# What squares of pair operators can't prove: 8 electrons in 6 orbitals of vinyl acetate with its C4–C5 bond stretched to 2.40 Å

Vinyl acetate (C₄H₆O₂, SMILES C=COC(C)=O, with its heavy atoms numbered from the left), with its C4–C5 bond stretched from 1.50 to 2.40 Å. Bond lengths in Å: C5–H11 1.09. We keep 8 electrons in 6 delocalized RHF/6-31G orbitals, named by their main parts, and freeze the other 38. Filled in the mean field: 1 = sp(O6), 2 = σ(C5–H11), 3 = p(O6) + σ(C4–C5), 4 = p(O6) − σ(C4–C5). Empty: 5 = σ*(C4–C5), 6 = σ*(C5–H11). Only the repulsion integrals that round to at least 20 millihartree in size are kept, and the mean field of the others is included in h.

H = Σ h_pq E_pq + ½ Σ (pq|rs) (E_pq E_rs − δ_qr E_ps), where E_pq = a†_p↑ a_q↑ + a†_p↓ a_q↓. It is defined by these rounded integrals, in units of 10 millihartree, with h_pq = h_qp and (pq|rs) = (qp|rs) = (rs|pq). Any others are zero.
h11 = −375, h22 = −263, h33 = −317, h44 = −282, h55 = −243, h66 = −172, h13 = −2, h14 = 2, h15 = −4, h23 = −9, h24 = −1, h25 = 4, h26 = −12, h34 = −35, h35 = 6, h45 = 19, h46 = −2, h56 = 3
(11|11) = 87, (11|22) = 14, (11|33) = 52, (11|44) = 41, (11|55) = 25, (11|66) = 14, (22|22) = 66, (22|33) = 22, (22|44) = 28, (22|55) = 39, (22|66) = 62, (33|33) = 50, (33|44) = 42, (33|55) = 35, (33|66) = 21, (44|44) = 40, (44|55) = 39, (44|66) = 27, (55|55) = 49, (55|66) = 38, (66|66) = 63
(13|13) = 6, (14|14) = 5, (23|23) = 2, (24|24) = 2, (25|25) = 3, (26|26) = 15, (34|34) = 15, (35|35) = 7, (45|45) = 11, (56|56) = 2
(11|13) = 2, (11|14) = −2, (11|15) = 4, (11|23) = 4, (11|34) = 22, (11|35) = −4, (11|45) = −11, (22|23) = −7, (22|24) = 3, (22|25) = −2, (22|34) = −8, (22|35) = −3, (22|45) = 11, (22|56) = −3, (33|23) = 4, (33|26) = 2, (33|34) = 8, (33|35) = 3, (33|45) = −10, (44|23) = 3, (44|24) = −2, (44|26) = 4, (44|34) = 2, (44|45) = −4, (55|24) = −3, (55|25) = −2, (55|26) = 8, (55|34) = −8, (55|35) = 3, (55|45) = 3, (66|23) = −7, (66|24) = 3, (66|26) = −2, (66|34) = −8, (66|35) = −4, (66|45) = 11, (66|56) = −2
(13|14) = 5, (13|15) = −2, (14|15) = −2, (15|34) = 2, (23|24) = −2, (23|35) = 2, (23|45) = −3, (24|25) = 2, (24|26) = −2, (24|34) = 2, (24|35) = −2, (25|26) = −2, (25|45) = −2, (25|56) = 2, (26|36) = −3, (26|45) = 3, (26|46) = 3, (34|35) = −5, (34|45) = −4, (35|45) = −5

Proved bounds are rounded outwards, and gaps and percentages come from the printed numbers. Means, estimates and other approximate numbers below are rounded one at a time, so a list of them can miss its exact total in the last digit, and one that shows as zero may just be small.

A lower bound L on the lowest energy E of 8 electrons is proved by writing H − L as a sum of squares |A|² = A†A, plus terms that vanish for 8 electrons. Suppose that each A is a linear combination of annihilators and products of two annihilators, or is the adjoint of one. These are the D and Q conditions on the two-electron density matrix. How high can L be? It can't exceed the mean of H under any linear rule for taking means that gives 1 the mean 1, those vanishing terms the mean 0, and each such square a nonnegative mean, even if no state has those means. The aim is to build such a rule by hand, with as low an energy as possible, and then to find a square of another type that rules it out.

## How pairs couple

The mean-field determinant Φ = |222200⟩ has the energy −2·375 − 2·263 − 2·317 − 2·282 + 87 + 66 + 50 + 40 + 4·14 + 4·52 + 4·41 + 4·22 + 4·28 + 4·42 − 2·6 − 2·5 − 2·2 − 2·2 − 2·15 = −1495. Let P_pp = a_p↓ a_p↑ and P_pq = a_q↓ a_p↑ + a_p↓ a_q↑ remove singlet pairs, and let R_pq = (√2 a_q↑ a_p↑, a_q↓ a_p↑ + a_q↑ a_p↓, √2 a_q↓ a_p↓) remove a triplet pair. Write P12 for P_pq with p = 1 and q = 2, and so on. Each of these operators with p ≠ q is √2 times a normalized one.

H moves a normalized pair from the filled orbitals i, j to the empty orbitals a, b with the amplitude (ia|jb) + (ib|ja) for a singlet and (ia|jb) − (ib|ja) for a triplet, except that each doubly occupied orbital brings a factor 1/√2. Where that factor occurs once, we use 0.7, which keeps the numbers rational and just shrinks that excitation by 1%.

| singlet from | to 55 | to 56 | to 66 |
| --- | --- | --- | --- |
| 11 | 0 | 0 | 0 |
| 12 | 0 | 0 | 0 |
| 13 | 0 | 0 | 0 |
| 14 | 0 | 0 | 0 |
| 22 | 3 | −2.8 | 15 |
| 23 | 0 | 0 | −4.2 |
| 24 | −2.8 | 3 | 4.2 |
| 33 | 7 | 0 | 0 |
| 34 | −7 | 0 | 0 |
| 44 | 11 | 0 | 0 |

| triplet from | to 56 |
| --- | --- |
| 12 | 0 |
| 13 | 0 |
| 14 | 0 |
| 23 | 0 |
| 24 | −3 |
| 34 | 0 |

## A density matrix that no state has

In a real state, each excitation with the amplitude t has to be paid for with a probability t² of being excited. But pair operators can't tell whether several excitations share the same probability. Choose some filled orbitals and as many empty ones, and let Ω be Φ with all the electrons of the first moved into the second. Match the pairs in the first set one-to-one with those in the second, singlets with singlets and triplets with triplets, and let χ be the sum of those pair excitations of Φ, each with the sign that lowers the energy. Then take means with
ρ = (|Φ⟩⟨Φ| + t |χ⟩⟨Φ| + t |Φ⟩⟨χ| + t² |Ω⟩⟨Ω|)/(1 + t²).
With two or more orbitals in each set, this isn't a positive operator. But if A removes two electrons, with the vectors of coefficients x on the chosen filled pairs and y on the chosen empty ones, then |AΦ| ≥ |x|, |AΩ| ≥ |y| and |⟨Aχ|AΦ⟩| ≤ |x||y|. So the mean of |A|² is at least (|x| − t|y|)²/(1 + t²) ≥ 0. The same holds if A adds two, with x and y exchanged, and operators that add or remove one electron don't see χ at all. With v = −⟨χ|H|Φ⟩, which is the sum of the sizes of the matched amplitudes with each triplet counted three times, and Δ for the energy of Ω above Φ, the mean of H lies (2tv − t²Δ)/(1 + t²) below that in Φ. The best t makes this √(Δ²/4 + v²) − Δ/2. Of the choices that empty just one orbital, the table has only the main ones.

| emptied | filled | v for the best matching | Δ | lowering |
| --- | --- | --- | --- | --- |
| 2 | 6 | 15 | 179 | 1.25 |
| 4 | 5 | 11 | 63 | 1.87 |
| 12 | 56 | 15 | 407 | 0.55 |
| 13 | 56 | 7 | 659 | 0.07 |
| 14 | 56 | 11 | 543 | 0.22 |
| 23 | 56 | 15 + 7 = 22 | 290 | 1.66 |
| 24 | 56 | 15 + 3 + 11 + 3·3 = 38 | 240 | 5.87 |
| 34 | 56 | 11 | 382 | 0.32 |

The best choice has Ω = |202022⟩ and
χ = (−P66†P22 − 0.5 P56†P24 − P55†P44 + 0.5 R56†·R24) Φ.
The best t is the unrounded lowering divided by v, so take t = 0.15. The mean of H is then −1495 − 6/1.0225 ≤ −1500.86, and no proof from these squares can give a higher L.

For comparison, diagonalizing gives E ≈ −1500.28, and solving the semidefinite program shows that the best such proof gives L ≈ −1503.87 (both computed, not proved). So the true correlation energy is about 5.28, these squares allow 8.87, and ρ accounts for 16% of the difference.

## Looking for a square that it makes negative

The flaw in ρ is that one rare event, Ω, supports many excitations at once. An operator that undoes one electron's excitation can see that, because it meets every pair excitation that this electron is part of. So try squares of A + Σ c B, where A is E_ia, or the spin vector S_ia = ½ a_i† σ a_a with σ the Pauli matrices, and each B is an excitation E_bj or S_bj. Here i and j are among the orbitals that Ω empties, and a and b among those that it fills. Leaving out the factor 1/(1 + t²), the mean of |E_ia|² is 2t², from Ω, that of |E_bj|² is 2, from Φ, and that of E_ia†E_bj is t m, where m = ⟨χ|E_ai E_bj|Φ⟩. Different B have no cross terms. The best coefficients are therefore c = −t m/2, and leave (2 − Σ m²/2) t². For spin vectors, with m = ⟨χ|S_ai·S_bj|Φ⟩, each 2 becomes 1.5.

| A | m | lowest mean, divided by t² |
| --- | --- | --- |
| E26 | −2 with E62, −4 with E54 | −8.00 |
| E45 | −4 with E62, −2 with E54 | −8.00 |

The lowest mean is exactly zero for the other choices of A, which are E25, E46, S25, S26, S45 and S46.

So ρ fails the G condition. Take the square |E26 + 0.15 E62 + 0.3 E54|². Its values in Φ, between Φ and χ, and in Ω are 0.225, −1.5 and 2, so its mean is
(0.225 − 3 t + 2 t²)/(1 + t²) ≈ −0.18.
A square can't have a negative mean in any state, so no state, pure or mixed, has the one- and two-electron density matrices of ρ.

## What such squares add to the proof

A square can raise L only if it is negative under every rule that reaches L, and it stays useful in a tight proof only if it is nearly zero in the true ground state. These can pull apart, so beside each of the most negative ones, up to five in all, try the same operators with the coefficients that make it smallest in the ground state. The last column is the rise in the best L when that one square is allowed too (computed, not proved).

| operator to square | mean with ρ | mean in the ground state | rise in L |
| --- | --- | --- | --- |
| E26 + 0.15 E62 + 0.3 E54 | −0.176 | 0.149 | 0.41 |
| E26 + 0.08 E62 + 0.03 E54 | −0.024 | 0.002 | 0.43 |
| E45 + 0.3 E62 + 0.15 E54 | −0.176 | 0.166 | 0.20 |
| E45 + 0.03 E62 + 0.18 E54 | −0.032 | 0.018 | 0.03 |

## Result

It is proved that squares of pair operators alone can't give a bound above −1500.86 for this Hamiltonian, which is about 5.8 millihartree below the computed E. With all the squares in the last table they would give about −1503.09, and with every square of a one-electron operator (the full G condition) about −1500.49.

# The same method for 8 electrons in 6 orbitals of vinyl acetate with its C4–C5 bond stretched to 3.40 Å

Vinyl acetate (C₄H₆O₂, SMILES C=COC(C)=O, with its heavy atoms numbered from the left), with its C4–C5 bond stretched from 1.50 to 3.40 Å. Bond lengths in Å: C5–H11 1.09. We keep 8 electrons in 6 delocalized RHF/6-31G orbitals, named by their main parts, and freeze the other 38. Filled in the mean field: 1 = sp(O6), 2 = σ(C5–H11), 3 = p(O6) + σ(C4–C5), 4 = p(O6) − σ(C4–C5). Empty: 5 = σ*(C4–C5), 6 = σ*(C5–H11). Only the repulsion integrals that round to at least 20 millihartree in size are kept, and the mean field of the others is included in h.

H = Σ h_pq E_pq + ½ Σ (pq|rs) (E_pq E_rs − δ_qr E_ps), where E_pq = a†_p↑ a_q↑ + a†_p↓ a_q↓. It is defined by these rounded integrals, in units of 10 millihartree, with h_pq = h_qp and (pq|rs) = (qp|rs) = (rs|pq). Any others are zero.
h11 = −365, h22 = −242, h33 = −312, h44 = −248, h55 = −223, h66 = −151, h13 = −2, h15 = −5, h26 = −7, h34 = −33, h35 = 11, h45 = 24, h56 = 3
(11|11) = 87, (11|22) = 11, (11|33) = 58, (11|44) = 33, (11|55) = 23, (11|66) = 11, (22|22) = 69, (22|33) = 14, (22|44) = 25, (22|55) = 37, (22|66) = 63, (33|33) = 56, (33|44) = 37, (33|55) = 28, (33|66) = 13, (44|44) = 36, (44|55) = 35, (44|66) = 24, (55|55) = 42, (55|66) = 36, (66|66) = 63
(13|13) = 7, (14|14) = 3, (25|25) = 3, (26|26) = 15, (34|34) = 12, (35|35) = 5, (45|45) = 15, (56|56) = 2
(11|13) = 2, (11|15) = 5, (11|34) = 18, (11|35) = −8, (11|45) = −13, (22|34) = −4, (22|35) = −2, (22|45) = 14, (22|56) = −2, (33|34) = 9, (33|45) = −14, (44|26) = 4, (44|34) = −2, (44|35) = 3, (44|45) = −5, (55|25) = −2, (55|26) = 8, (55|34) = −5, (55|35) = 2, (55|45) = 5, (66|24) = 2, (66|26) = −2, (66|34) = −4, (66|45) = 13, (66|56) = −2
(13|14) = 4, (13|15) = −2, (14|15) = −2, (15|34) = 2, (24|25) = 2, (25|26) = −2, (25|56) = 2, (26|45) = 4, (26|46) = 2, (26|56) = 2, (34|35) = −7, (35|45) = −4

A lower bound L on the lowest energy E of 8 electrons is proved by writing H − L as a sum of squares |A|² = A†A, plus terms that vanish for 8 electrons. Suppose that each A is a linear combination of annihilators and products of two annihilators, or is the adjoint of one.

## How pairs couple

The mean-field determinant Φ = |222200⟩ has the energy −2·365 − 2·242 − 2·312 − 2·248 + 87 + 69 + 56 + 36 + 4·11 + 4·58 + 4·33 + 4·14 + 4·25 + 4·37 − 2·7 − 2·3 − 2·12 = −1418.

| singlet from | to 55 | to 56 | to 66 |
| --- | --- | --- | --- |
| 11 | 0 | 0 | 0 |
| 12 | 0 | 0 | 0 |
| 13 | 0 | 0 | 0 |
| 14 | 0 | 0 | 0 |
| 22 | 3 | −2.8 | 15 |
| 23 | 0 | 0 | 0 |
| 24 | 0 | 4 | 2.8 |
| 33 | 5 | 0 | 0 |
| 34 | −5.6 | 0 | 0 |
| 44 | 15 | 0 | 0 |

| triplet from | to 56 |
| --- | --- |
| 12 | 0 |
| 13 | 0 |
| 14 | 0 |
| 23 | 0 |
| 24 | −4 |
| 34 | 0 |

## A density matrix that no state has

Of the choices that empty just one orbital, the table has only the main ones.

| emptied | filled | v for the best matching | Δ | lowering |
| --- | --- | --- | --- | --- |
| 4 | 5 | 15 | 42 | 4.81 |
| 12 | 56 | 15 | 371 | 0.61 |
| 13 | 56 | 5 | 710 | 0.04 |
| 14 | 56 | 15 | 506 | 0.44 |
| 23 | 56 | 15 + 5 = 20 | 280 | 1.42 |
| 24 | 56 | 15 + 4 + 15 + 3·4 = 46 | 212 | 9.55 |
| 34 | 56 | 15 | 401 | 0.56 |

The best choice has Ω = |202022⟩ and
χ = (−P66†P22 − 0.5 P56†P24 − P55†P44 + 0.5 R56†·R24) Φ.
The best t is the unrounded lowering divided by v, so take t = 0.21. The mean of H is then −1418 − 9.9708/1.0441 ≤ −1427.54, and no proof from these squares can give a higher L.

For comparison, diagonalizing gives E ≈ −1426.23, and solving the semidefinite program shows that the best such proof gives L ≈ −1430.88 (both computed, not proved). So the true correlation energy is about 8.23, these squares allow 12.88, and ρ accounts for 28% of the difference.

## Looking for a square that it makes negative

| A | m | lowest mean, divided by t² |
| --- | --- | --- |
| E26 | −2 with E62, −4 with E54 | −8.00 |
| E45 | −4 with E62, −2 with E54 | −8.00 |

The lowest mean is exactly zero for the other choices of A, which are E25, E46, S25, S26, S45 and S46.

So ρ fails the G condition. Take the square |E26 + 0.21 E62 + 0.42 E54|². Its values in Φ, between Φ and χ, and in Ω are 0.441, −2.1 and 2, so its mean is
(0.441 − 4.2 t + 2 t²)/(1 + t²) ≈ −0.34.
A square can't have a negative mean in any state, so no state, pure or mixed, has the one- and two-electron density matrices of ρ.

## What such squares add to the proof

The last column is the rise in the best L when that one square is allowed too (computed, not proved).

| operator to square | mean with ρ | mean in the ground state | rise in L |
| --- | --- | --- | --- |
| E26 + 0.21 E62 + 0.42 E54 | −0.338 | 0.292 | 0.50 |
| E26 + 0.09 E62 + 0.04 E54 | −0.034 | 0.004 | 0.21 |
| E45 + 0.42 E62 + 0.21 E54 | −0.338 | 0.399 | 0.03 |
| E45 + 0.03 E62 + 0.35 E54 | −0.009 | 0.064 | 0.00 |

## Result

It is proved that squares of pair operators alone can't give a bound above −1427.54 for this Hamiltonian, which is about 13 millihartree below the computed E. With all the squares in the last table they would give about −1430.19, and with every square of a one-electron operator (the full G condition) about −1426.40.